Two-sided bounds on the π ionization energies of triphenylene

Triphenylene, C₁₈H₁₂, has the SMILES c1ccc2c(c1)c1ccccc1c1ccccc21, whose order numbers its heavy atoms. It is held planar, with these (y, z) in Å and their images under y → −y: C1 (0.70, 3.70), C3 (−1.38, 2.50), C4 (−0.71, 1.26), C7 (1.44, −0.01), C8 (2.86, −0.05), C9 (3.56, −1.25), C10 (2.86, −2.46), C11 (1.47, −2.45), C12 (0.73, −1.24). Hydrogens lie on the outer bisectors, with C–H = 1.09 Å. Ĥ is the Coulomb Hamiltonian of 4 of its 18 valence π electrons (116 electrons in all are frozen) in 11 orbitals: π₈² π₉² of Hartree–Fock (RHF) in 6-31G, and the 9 virtual π combinations closest to the STO-3G space. Its rounded integrals define a finite-basis problem, not the continuum one. Energies are in eV, with totals counted from E(RHF) = −688.417 Eh. The Fock levels are π₈ −7.72 (12% each on C16 and C9), π₉ −7.71 (13% each on C4 and C5), π₁₀ 4.43 (14% each on C4 and C5), π₁₁ 4.45, π₁₂ 5.58, π₁₃ 7.45 (12% each on C17 and C8), π₁₄ 7.50 (14% each on C3 and C6), π₁₅ 8.11, π₁₆ 11.88 (11% each on C16 and C9), π₁₇ 11.96 (13% each on C1 and C2) and π₁₈ 14.56 (11% each on C4 and C5). Percentages are uncertified weights of orbitals on atoms and, below, of vectors in excitations i → a of the RHF determinant (only the largest are listed).

ψ is the lowest of 620 ¹A₁ states (in C₂v). Bound the vertical ionization energies I₁ ≤ I₂ ≤ …, counted within each symmetry, to ²B₁ and ²A₂ states of C₁₈H₁₂⁺ in the same orbitals, with trial spaces of up to n + 1 holes and n particles (1h, 2h1p, …) and sharp floors under higher levels. Bounds are rounded outwards. Widths are taken from the printed bounds; other table entries, intermediate steps and diagnostics use unrounded values.

As exceptions, the intervals for I + ε and comparisons between bounds come from the printed numbers. In the tables, the Ritz value θ₁ is an upper bound, and so is rounded up.

A converged Temple bound fixes ψ's energy at −0.4678. Counted from there, Ritz values θ_j are upper bounds on I_j. Let W be the Gram matrix of their residuals, with W₁₁ = σ₁². Let β_m be level m + 1, rounded down after an untimed diagonalization and proved by a Cholesky factorization, so that I_(m+1) ≥ β_m. If θ_m < β_m, the eigenvalues of the m×m matrix θ_j δ_jk − W_jk/√((β_m − θ_j)(β_m − θ_k)) are lower bounds on I₁ to I_m (Lehmann; Temple for m = 1).

²B₁ has 220 states, beginning with 98% π₉ hole, 65% π₈² → π₁₁, 54% π₈ π₉ → π₁₀ and 46% π₈ π₉ → π₁₀, and β₁ = 14.62, β₂ = 15.05 and β₃ = 15.38. The bare π₉ hole has θ = 7.711 + 0.468, and 9.9% of its variance is from 2h1p terms; its largest part is 15% π₈ π₉² → π₁₀ π₁₁. At 2h1p, θ₁ = 8.121, θ₂ = 14.794, W₁₁ = 5.758, W₂₂ = 3.156 and |W₁₂| = 0.4702. Temple gives I₁ ≥ 8.121 − 5.758/(14.62 − 8.121) ≈ 7.23. For m = 2 the diagonal is 8.121 − 5.758/6.929 = 7.29 and 14.794 − 3.156/0.256 = 2.47, and the coupling 0.4702/√(6.929×0.256) = 0.353, so I₁ ≥ 2.42 and I₂ ≥ 7.31.
space | size | ms | θ₁ | σ₁ | I₁ ≥ (m = 1) | I₁ ≥ (m = 2) | I₁ ≥ (m = 3) | I₂ without β₁
1h | 1 | 0.6 | 8.18 | 2.56 | 7.16 | – | – | –
2h1p | 19 | 0.7 | 8.13 | 2.40 | 7.23 | 2.42 | – | [7.31, 14.80]
3h2p | 100 | 1 | 7.887 | 0.311 | 7.872 | 7.861 | 3.721 | [8.06, 14.73]
At 3h2p, m = 3 is 280 times looser than Temple.

²A₂ has 220 states, beginning with 98% π₈ hole, 64% π₉² → π₁₀, 56% π₈ π₉ → π₁₁ and 44% π₈ π₉ → π₁₁, and β₁ = 14.62, β₂ = 15.05 and β₃ = 15.43. The bare π₈ hole has θ = 7.725 + 0.468, and 10% of its variance is from 2h1p terms; its largest part is 15% π₈² π₉ → π₁₀ π₁₁. At 2h1p, Temple gives I₁ ≥ 8.131 − 2.388²/(14.62 − 8.131) ≈ 7.25.
space | size | ms | θ₁ | σ₁ | I₁ ≥ (m = 1) | I₁ ≥ (m = 2) | I₁ ≥ (m = 3)
1h | 1 | 0.5 | 8.20 | 2.56 | 7.17 | – | –
2h1p | 19 | 0.6 | 8.14 | 2.39 | 7.25 | 2.65 | –
3h2p | 100 | 1 | 7.900 | 0.310 | 7.885 | 7.876 | 5.398
At 3h2p, m = 3 is 170 times looser than Temple.

The best bounds, including those from β, compare with Koopmans' theorem (ε is the Fock level, as rounded) as follows, for the distinct tabulated levels enclosed to within 2 eV:
state | largest part | I | width/I | Koopmans' −ε | I + ε
1 ²B₁ | 98% π₉ hole | [7.872, 7.887] | 0.19% | 7.71 | [0.162, 0.177]
1 ²A₂ | 98% π₈ hole | [7.885, 7.900] | 0.19% | 7.72 | [0.165, 0.180]
2 ²B₁ | 65% π₈² → π₁₁ | [14.62, 14.73] | 0.75% | – | –

The order of 1 ²B₁ and 1 ²A₂ is not decided.